Squares of spin sums for a Heisenberg magnet on a graph of seven sites and twelve bonds

Site i has spin sᵢ and spin vector Sᵢ (ħ = 1). Enclose the lowest eigenvalue E₀ of
  (a) H = S₁·S₂ + S₁·S₃ + S₂·S₄ + S₂·S₅ + S₂·S₆ + S₃·S₄ + S₃·S₅ + S₃·S₆ + S₄·S₆ + S₄·S₇ + S₅·S₆ + S₅·S₇, with all spins 5/2
  (b) H = S₁·S₂ + S₁·S₃ + S₂·S₄ + S₂·S₅ + S₂·S₆ + S₃·S₄ + S₃·S₅ + S₃·S₆ + S₄·S₆ + S₄·S₇ + S₅·S₆ + S₅·S₇, with spin 3/2 on sites 1, 2, 3, 4, 5 and 7; 5/2 on site 6

Bounds are rounded outwards (lower ones down, upper ones up). Percentages come from the rounded numbers as printed, and those for product states are rounded up.

(a) Each Sᵢ² is a number, so any diagonal may be added to the matrix of couplings. The diagonal (2, 3, 3, 3, 3, 1, 2) makes it positive semidefinite:
  2H + 2S₁² + 3S₂² + 3S₃² + 3S₄² + 3S₅² + S₆² + 2S₇² = (1/2)(2S₁ + S₂ + S₃)² + (1/2)(S₄ + S₅ + 2S₇)² + (S₂ + S₃ + S₄ + S₅ + S₆)² + (3/2)(S₂ − S₃)² + (3/2)(S₄ − S₅)².
So E₀ ≥ −[2·(35/4) + 3·(35/4) + 3·(35/4) + 3·(35/4) + 3·(35/4) + 35/4 + 2·(35/4)]/2 = −595/8 = −74.375. Not every square can vanish:
  (2S₁ + S₂ + S₃)² ≥ 5. With A = S₁ and B = S₂ + S₃ it equals 2(A + B)² + 2A² − B², which is least when A + B, A and B have the spins 3/2, 5/2 and 4.
  (S₄ + S₅ + 2S₇)² ≥ 5. With A = S₄ + S₅ and B = S₇ it equals 2(A + B)² − A² + 2B², which is least when the spins are 3/2, 4 and 5/2.
  (S₂ + S₃ + S₄ + S₅ + S₆)² ≥ 3/4, as its spin is at least 1/2.
  (S₂ − S₃)² ≥ 5. With A = S₂ and B = S₃ it equals −(A + B)² + 2A² + 2B², which is least when the spins are 5, 5/2 and 5/2.
  (S₄ − S₅)² ≥ 5. With A = S₄ and B = S₅ it equals −(A + B)² + 2A² + 2B², which is least when the spins are 5, 5/2 and 5/2.
This adds [(1/2)·5 + (1/2)·5 + 3/4 + (3/2)·5 + (3/2)·5]/2, and E₀ ≥ −64.

For an upper bound, take coherent spins in a plane, with sites 1 to 7 at 0°, 180°, 180°, 30°, 30°, 300°, 210°. Each bond gives its coupling times sᵢsⱼ times a cosine. Leaving out any zeros, ⟨H⟩ = (25/4)·(−1) + (25/4)·(−1) + (25/4)·(−√3/2) + (25/4)·(−√3/2) + (25/4)·(−1/2) + (25/4)·(−√3/2) + (25/4)·(−√3/2) + (25/4)·(−1/2) + (25/4)·(−1) + (25/4)·(−1) = −125/4 − 25√3/2 ≤ −52.9006. For classical vectors of lengths sᵢ the same identity gives H ≥ −425/8, so no product state is more than 0.5% deeper.

To do better, take the state with
  S₂ + S₃ + S₇ (spin 15/2) and S₁ + S₄ + S₅ + S₆ (spin 10) coupled to spin 5/2 up, with scalar product −165/2 and ⟨S₁ᶻ⟩ = ⟨S₄ᶻ⟩ = ⟨S₅ᶻ⟩ = ⟨S₆ᶻ⟩ = 55/28, ⟨S₂ᶻ⟩ = ⟨S₃ᶻ⟩ = ⟨S₇ᶻ⟩ = −25/14
In a group of sites at its largest spin p, Sᵢ acts as sᵢ/p times the group's spin, and an inner bond gives sᵢsⱼ. The moments follow from a rule: if spins p and q are coupled to total spin S with Sᶻ = S, the first has the mean z component [S(S+1) + p(p+1) − q(q+1)]/(2S + 2). This gives ⟨H⟩ = −55/8 − 55/8 − 55/8 − 55/8 − 55/8 − 55/8 − 55/8 − 55/8 + 25/4 − 55/8 + 25/4 − 55/8 = −225/4 = −56.25.

Hence −64 ≤ E₀ ≤ −56.25, a gap of 14% of the trial energy's depth below the spectrum's mean (at 0).

(b) The diagonal (2, 3, 3, 3, 3, 1, 2) makes the couplings positive semidefinite:
  2H + 2S₁² + 3S₂² + 3S₃² + 3S₄² + 3S₅² + S₆² + 2S₇² = (1/2)(2S₁ + S₂ + S₃)² + (1/2)(S₄ + S₅ + 2S₇)² + (S₂ + S₃ + S₄ + S₅ + S₆)² + (3/2)(S₂ − S₃)² + (3/2)(S₄ − S₅)².
So E₀ ≥ −[2·(15/4) + 3·(15/4) + 3·(15/4) + 3·(15/4) + 3·(15/4) + 35/4 + 2·(15/4)]/2 = −275/8 = −34.375. Also
  (2S₁ + S₂ + S₃)² ≥ 3. With A = S₁ and B = S₂ + S₃ it equals 2(A + B)² + 2A² − B², which is least when the spins are 1/2, 3/2 and 2.
  (S₄ + S₅ + 2S₇)² ≥ 3. With A = S₄ + S₅ and B = S₇ it equals 2(A + B)² − A² + 2B², which is least when the spins are 1/2, 2 and 3/2.
  (S₂ + S₃ + S₄ + S₅ + S₆)² ≥ 3/4, as its spin is at least 1/2.
  (S₂ − S₃)² ≥ 3. With A = S₂ and B = S₃ it equals −(A + B)² + 2A² + 2B², which is least when the spins are 3, 3/2 and 3/2.
  (S₄ − S₅)² ≥ 3. With A = S₄ and B = S₅ it equals −(A + B)² + 2A² + 2B², which is least when the spins are 3, 3/2 and 3/2.
This adds [(1/2)·3 + (1/2)·3 + 3/4 + (3/2)·3 + (3/2)·3]/2, and E₀ ≥ −28.

For an upper bound, take coherent spins in a plane, with sites 1 to 7 at 0°, 180°, 180°, 60°, 60°, 300°, 240°. Then ⟨H⟩ = (9/4)·(−1) + (9/4)·(−1) + (9/4)·(−1/2) + (9/4)·(−1/2) + (15/4)·(−1/2) + (9/4)·(−1/2) + (9/4)·(−1/2) + (15/4)·(−1/2) + (15/4)·(−1/2) + (9/4)·(−1) + (15/4)·(−1/2) + (9/4)·(−1) = −21. For classical vectors the same identity gives H ≥ −169/8, so no product state is more than 0.6% deeper.

To do better, take the state with
  S₂ + S₃ (spin 3) and S₁ + S₆ (spin 4) coupled to spin 1 up, with scalar product −15 and ⟨S₁ᶻ⟩ = 15/16, ⟨S₂ᶻ⟩ = ⟨S₃ᶻ⟩ = −3/4, ⟨S₆ᶻ⟩ = 25/16
  S₄ + S₅ (spin 3) and S₇ coupled to spin 3/2 down, with scalar product −6 and ⟨S₄ᶻ⟩ = ⟨S₅ᶻ⟩ = −6/5, ⟨S₇ᶻ⟩ = 9/10
A bond between separate factors of the state gives ⟨Sᵢᶻ⟩⟨Sⱼᶻ⟩. This gives ⟨H⟩ = −45/16 − 45/16 + (−3/4)·(−6/5) + (−3/4)·(−6/5) − 75/16 + (−3/4)·(−6/5) + (−3/4)·(−6/5) − 75/16 + (−6/5)·(25/16) − 3 + (−6/5)·(25/16) − 3 = −21.15.

Hence −28 ≤ E₀ ≤ −21.15, a gap of 32% of the trial energy's depth below the spectrum's mean (at 0). Numerically (uncertified) E₀ ≈ −26.0944, so the upper bound has 72% of the slack.